Barta bounds for the 3sσ level of Li²⁺ beside an antiproton at R = 5

An electron in ℝ³ has H = −½Δ − 3/r_A + 1/r_B in atomic units, with A and B fixed 5 apart. With ξ = (r_A+r_B)/5 and η = (r_B−r_A)/5, 3sσ is f(ξ)g(η), where f has 2 nodes and g has no node. We enclose its energy E without any integral.

Bounds are rounded outwards (lower ones down, upper ones up). Gaps come from the printed bounds.

For E = −(2/25)p², 2r_Ar_B(H−E) acts on fg as the sum of
X = −(ξ²−1)∂² − 2ξ∂ + p²(ξ²−1) − 10ξ and Y = −(1−η²)∂² + 2η∂ + p²(1−η²) − 20η.
X's third eigenvalue α and Y's lowest β grow with p and cancel at 3sσ, so α + β ≥ 0 at some p proves E ≥ −(2/25)p². Barta's inequality, applied between the nodes, keeps them within the ranges of Xf/f and Yg/g for trial functions with the right numbers of nodes. These ratios have poles unless Xf and Yg vanish at the nodes.

From below, take p = 2.177, t = (ξ−1)/(ξ+1) in [0,1), and f = (ξ+1)^(1.297) e^(−2.177ξ)h(t). Then Xf/f has the term (4.354×2.297 − 10)ξ ≥ 0.001138, and the rest is −6.9441 − 1.6822t − [t(1−t)²h″ + (1 − 8.114t − 1.594t²)h′]/h. Put h = (t−0.0611)(t−0.2757)exp(∫v dt) with v = ℓ + (t−0.0611)(t−0.2757)(0.001), where ℓ ≈ 0.0339 + 0.0054t has the least degree that makes Xf vanish at 0.0611 and 0.2757. That makes the rest
13.0157 + 0.0039t + 0.0025t² + 0.0017t³ − 0.0046t⁴ − (7×10⁻⁵)t⁵ − (8×10⁻⁶)t⁶ − (1×10⁻⁶)t⁷,
whose turning and end values are 13.0157 at t = 0, 13.0194 at 0.86 and 13.0191 at 1. Adding the ξ term's 0.001138, α ≥ 13.016.
Put g = exp(∫v dη) with v = 4.266 − 1.025η + 0.261η². Then Yg/g = 4.7393 − 20η − 4.7393η² − (1−η²)(17.1738 − 8.2233η + 3.2775η² − 0.5351η³ + 0.0681η⁴) + 2η(4.266 − 1.025η + 0.261η²)
= −12.4344 − 3.2447η + 7.1070η² − 7.1663η³ + 3.2094η⁴ − 0.5351η⁵ + 0.0681η⁶,
whose turning and end values are 8.8960 at η = −1, −12.9932 at 0.59, −12.9927 at 0.70, −12.9969 at 0.95 and −12.9960 at 1. So β ≥ −12.997, α + β ≥ 0.019, and E ≥ −(2/25)(2.177)² ≥ −0.37915. Here and below, coefficients are shown rounded, but each step and value uses the exact ones.

From above, take p = 2.164, and f = (ξ+1)^(1.3105) e^(−2.164ξ)h(t). Then Xf/f has the term (4.328×2.3105 − 10)ξ ≤ −0.000156, and the rest is −6.9823 − 1.7174t − [t(1−t)²h″ + (1 − 8.035t − 1.621t²)h′]/h. Put h = (t−0.06157)(t−0.27728)exp(∫v dt) with v = ℓ + (t−0.06157)(t−0.27728)(0.0011), where ℓ ≈ 0.0329 + 0.0027t has the least degree that makes Xf vanish at 0.06157 and 0.27728. That makes the rest
12.8329 + 0.0175t − 0.0420t² + 0.0125t³ − 0.0048t⁴ − (7×10⁻⁵)t⁵ − (3×10⁻⁶)t⁶ − (1×10⁻⁶)t⁷,
whose turning and end values are 12.8329 at t = 0, 12.8348 at 0.23 and 12.8160 at 1. Adding the ξ term's −0.000156, α ≤ 12.835.
Put g = exp(∫v dη) with v = 6.8994 − 6.4205η + 3.1006η². Then Yg/g = 4.6829 − 20η − 4.6829η² − (1−η²)(41.1812 − 82.3940η + 84.0074η² − 39.8148η³ + 9.6137η⁴) + 2η(6.8994 − 6.4205η + 3.1006η²)
= −36.4983 + 76.1928η − 60.3501η² − 36.3780η³ + 74.3937η⁴ − 39.8148η⁵ + 9.6137η⁶,
whose turning and end values are −12.8410 at η = −1, −83.0903 at −0.63, −12.8408 at 0.77, −12.9254 at 0.92 and −12.8410 at 1. So β ≤ −12.840, α + β ≤ −0.005, and E ≤ −(2/25)(2.164)² ≤ −0.3746.

At p = 2.177, α's floor 13.016 becomes 8.11 with the node 0.0611 at 0.0511, −41.23 with the node 0.0611 at 0.0711, −14.09 with the node 0.2757 at 0.2657, 11.21 with the node 0.2757 at 0.2857 and 13.014 without the coefficient 0.001. At p = 2.177, β's floor −12.997 becomes −21.53 without the coefficient 4.266, −16.40 without the coefficient −1.025 and −13.52 without the coefficient 0.261. Without (ξ+1)^(1.297), Xf/f would fall like −5.646ξ and give no bound.

Tuning p, the nodes and the polynomials in the two exponents, of the listed degrees in t and η, gives these bounds on E. It starts from a fit to the finite-difference results below. The slack is how far the floors lie under α and β at the true p.
degrees | lower | upper | gap/(−E) | slack under α, β | time
2, 0 | −0.581 | −0.039 | 143% | 0.0005, 7 | 0.2 s
2, 1 | −0.382 | −0.153 | 60% | 0.0005, 0.1 | 90 ms
3, 2 | −0.379 | −0.350 | 7.7% | 2×10⁻⁵, 0.02 | 0.1 s
3, 3 | −0.3787 | −0.3747 | 1.1% | 2×10⁻⁵, 0.002 | 90 ms
4, 4 | −0.37859 | −0.37801 | 0.15% | <10⁻⁶, 0.0004 | 0.1 s
5, 6 | −0.378578 | −0.378536 | 0.011% | <10⁻⁶, 3×10⁻⁵ | 0.2 s
6, 8 | −0.3785769 | −0.3785748 | 0.00055% | <10⁻⁶, 1×10⁻⁵ | 0.2 s

Finite differences, uncertified, give E ≈ −0.378577 and α = −β ≈ 13.00, with f vanishing at t ≈ 0.061 and 0.276. At degree 3, the best Yg/g touches its floor at 0.58 (weight 0.18) and 0.93 (weight 0.82), the weights being the Lagrange multipliers of the search for the highest floor. As a distribution these have ⟨η⟩ = 0.87 and ⟨η²⟩ = 0.77, against the true 0.86 and 0.76.